Four neutrons in the 0j15/2 shell with an attraction in J = 4 pairs alone: bounds on the lowest I = 2 level

Four neutrons occupy one j = 15/2 orbit, a finite basis of 16 states. In MeV,
H = −n₄,
where n_J counts the pairs of angular momentum J = 0, 2, …, 14. The lowest level thus has as many J = 4 pairs as its quantum numbers permit. Bound E, the lowest of the four levels with total spin I = 2.

Bounds are rounded outwards (lower ones down, upper ones up), and the certificate's collected terms down. Gaps and percentages come from the printed numbers.

⟨H⟩ depends only on the mean n_J ≥ 0, so minimizing it under any conditions that every state obeys bounds E from below. There are 4·3/2 = 6 pairs, so E ≥ 6·(−1) = −6. Written as a sum over pairs, I² fixes X = 6 n₂ + 20 n₄ + 42 n₆ + 72 n₈ + 110 n₁₀ + 156 n₁₂ + 210 n₁₄ at I(I + 1) + 4·2·j(j + 1) = 6 + 510 = 516. These sum rules give −3.916, at n₄ = 372/95 and n₁₄ = 198/95.

The square of the rank-k multipole operator (k = 2, …, 15) can't be negative. Recoupled into pairs, it is G_k = 4 + 2 Σ R_k(J) n_J ≥ 0, with R_k(J) = −16{15/2 15/2 J; 15/2 15/2 k} (a 6j symbol). With v particles unpaired (the seniority), the quasi-spin Casimir gives n₀ = (4 − v)(14 − v)/32. The levels divide into 1 with v = 2 and 3 with v = 4, so n₀ ≤ 3/4.

Of these 15 inequalities the minimum violates one. Each step imposes the violated one that raises the bound most. Bounds come from the unrounded minima.
1. G₆ = 4 + (125970 n₀ + 21242 n₂ − 55590 n₄ + 4802 n₆ + 39882 n₈ − 36270 n₁₀ + 16354 n₁₂ − 38870 n₁₄)/62985 is −0.742 there. Imposing G₆ ≥ 0 gives E ≥ −3.695, at n₄ ≈ 3.694, n₁₂ ≈ 0.7795 and n₁₄ ≈ 1.526.
Now all 15 hold. For a certificate, subtract the conditions with rounded multipliers, collect terms, and give all 6 pairs the lowest coefficient:
H ≥ H − 0.298 G₆ − 0.00485 (X − 516)
≥ 1.3106 − 0.5960 n₀ − 0.1297 n₂ − 0.8340 n₄ − 0.2265 n₆ − 0.5379 n₈ − 0.3619 n₁₀ − 0.8340 n₁₂ − 0.8346 n₁₄
≥ 1.3106 − 6·0.8346 ≥ −3.697. The unrounded certificate, which isn't printed, proves the stronger −3.695.
Leaving out one group at a time, the linear program falls to −3.916 without the even-rank G_k, and can spare seniority or the odd-rank G_k.

Trial states in this sector bound E from above. The one of seniority 2, with n_J ≈ 0.75, 1.05, 0.59, 0.63, 0.55, 0.46, 0.60, 1.37, gives E ≤ −0.586. One of greatest G₂, with n_J ≈ 0.52, 0.79, 1.30, 1.16, 0.21, 0.01, 0.004, 2.00, gives E ≤ −1.304. The best I = 2 vector in 83 determinants (40 ms), with n_J ≈ 0.14, 0.26, 1.90, 1.16, 0.32, 0.27, 0.64, 1.31, gives E ≤ −1.903. The best vector's excess of 1.794 MeV over −3.697 comes from the certificate's terms (multiplier times value in the unrounded state), led by 0.6081·1.16 for n₆ (39%), 0.298·2.18 for G₆ (36%), 0.7049·0.259 for n₂ (10%), 0.4727·0.272 for n₁₀ (7%) and 0.2967·0.322 for n₈ (5%).

For O of the form a†a†a† (T1) or a†a†a (T2), the three-body terms of O†O + OO† ≥ 0 cancel, which leaves 40 matrix conditions on the n_J, of size ≤ 8. Step 1 violates 16, above all T2 at rank 19/2. That one implies 128 n₀ + 161 n₂ − 49 n₄ + 40 n₆ + 74 n₈ + 11 n₁₀ + 58 n₁₂ + 4 n₁₄ ≥ 0, where step 1 has −130, and this cut alone gives −3.161. With all 40, a minimum (uncertified) has n_J ≈ 0.06, 0.29, 2.88, 0.00, 0.48, 0.14, 0.82, 1.33.
conditions | E ≥ | gap | time
sum rules | −3.916 | 139% | <1 ms
linear program | −3.695 | 123% | 2 ms
+ T1 | −3.695 | 123% | 30 ms
+ T2 | −2.883 | 67% | 80 ms
Gaps to the upper bound are shares of the 1.453 MeV of binding below −0.450, the mean energy of all states. So −2.883 ≤ E ≤ −1.903 MeV, with the lower bound from the T2 row, whose own certificate isn't printed.

Nearby spins have these numbers of levels, two lower bounds and upper bound.
I | levels | linear program | + T1, T2 | E ≤
0 | 3 | −3.724 | −2.904 | −2.243
2 | 4 | −3.695 | −2.883 | −1.903
3 | 2 | −3.666 | −2.826 | −1.124
4 | 6 | −3.627 | −2.833 | −2.047
5 | 3 | −3.578 | −2.762 | −1.187
6 | 7 | −3.520 | −2.754 | −2.085
7 | 4 | −3.452 | −2.668 | −1.431
8 | 7 | −3.375 | −2.646 | −1.927
The ground state lies at or below −2.243. Run on all 23 possible spins, listed or not, the linear program leaves I ≤ 16 for it, the least bound among the rest being −2.241 at I = 17. Adding T1 and T2 leaves I ≤ 12, the least bound among the rest being −2.212 at I = 13.